The magnetization curve of the spin-(5/2, ½, ½) Heisenberg comb with two-spin teeth

Each cell n ∈ ℤ has spins aₙ, bₙ and cₙ of lengths 5/2, ½ and ½ (ħ = 1), and

H = H₀ − h Sᶻ_total, with H₀ = Σₙ [aₙ·aₙ₊₁ + aₙ·bₙ + bₙ·cₙ].

Bound M, the ground state's Sᶻ per cell, for h ≥ 0.

Bounds on energies, M and h are rounded outwards (lower ones down, upper ones up). Widths come from the printed bounds.

Let e(h) be the ground-state energy per cell. At h = 7, the translates of

K = a₁·a₂ + a₁·b₁ + b₁·c₁ − (23/6) aᶻ₁ − (19/6) aᶻ₂ − 7 bᶻ₁ − 7 cᶻ₁

add up to H. The lowest sectors of K begin at −18.122 for total Sᶻ = 2 (16 states), −19.295 for 3 (12), −19.4563 for 4 (8) and −18.607 for 5 (4). So e(7) ≥ −19.457.

Below, L ≤ e comes in the same way from clusters of up to seven spins, with optimized weights. These are separate certificates, which are not printed, and L(7) = −19.103 improves on the bound from K. A matrix-product state with ⟨H₀⟩ ≤ ε and magnetization m (both rounded safely) gives e ≤ U = ε − hm, rounded up. Reversing all spins shows that M ≥ 0 for h > 0. A ground state at h is a trial state at h′, so (h′ − h)M ≤ U(h) − L(h′), and the best h′ on each side gives the last column. A cluster certificate proves M = 3.5 for h > 10.664.

h | ε | m | U | L | proved M
0 | −8.8766 | 0 | −8.8766 | −9.235 | within ±0.72
1 | −8.605 | 0.6343 | −9.2393 | −9.595 | 0.004 to 1.18
2 | −8.0673 | 0.9956 | −10.0585 | −10.431 | 0.46 to 1.50
3 | −7.2481 | 1.3242 | −11.2207 | −11.592 | 0.81 to 1.80
4 | −6.1959 | 1.6254 | −12.6975 | −13.05 | 1.13 to 2.08
5 | −4.9292 | 1.9072 | −14.4652 | −14.811 | 1.43 to 2.32
6 | −3.4376 | 2.1785 | −16.5086 | −16.841 | 1.72 to 2.55
7 | −1.7078 | 2.4446 | −18.82 | −19.103 | 2.00 to 2.78
8 | 0.2754 | 2.709 | −21.3966 | −21.599 | 2.29 to 3.03
9 | 2.5344 | 2.9748 | −24.2388 | −24.42 | 2.63 to 3.24
10 | 5.1373 | 3.2486 | −27.3487 | −27.473 | 2.92 to 3.41
11 | 7.75 | 3.5 | −30.75 | −30.75 | 3.5

The trial magnetization rises at every step of this grid until it saturates.

At h = 5, the rows 3 and 7 give (−11.592 + 14.4652)/2 ≤ M ≤ (−14.4652 + 19.103)/2. That interval depends on the cluster (a run of sites in the order a₁, b₁, c₁, a₂, …) as follows.

best of up to three clusters of each length, by the sum of both L | L(3) | L(7) | M(5) | width, as a part of saturation | time
a₁…a₂ | −12.373 | −19.457 | 1.04 to 2.50 | 42% | 0.05 s
a₁…b₂ | −12.267 | −19.43 | 1.09 to 2.49 | 40% | 0.08 s
a₁…c₂ | −12.266 | −19.429 | 1.09 to 2.49 | 40% | 0.08 s
a₁…a₃ | −11.592 | −19.103 | 1.43 to 2.32 | 25% | 1 s

The rounded table can't prove an exactly flat plateau, but it limits how wide one can be. A state of magnetization M has ⟨H₀⟩ ≥ L + hM for every row of the first table. To be a ground state it must lie at or below every trial energy, which is possible only between the fields listed here for chosen values of M.

M | ⟨H₀⟩ ≥ | lowest h | highest h
1/2 | −9.095 | 0 | (−8.0673 + 9.095)/(0.9956 − 0.5) ≤ 2.08
3/2 | −7.05 | (−7.05 + 8.0673)/(1.5 − 0.9956) ≥ 2.01 | (−4.9292 + 7.05)/(1.9072 − 1.5) ≤ 5.21
5/2 | −1.599 | (−1.599 + 3.4376)/(2.5 − 2.1785) ≥ 5.71 | (2.5344 + 1.599)/(2.9748 − 2.5) ≤ 8.71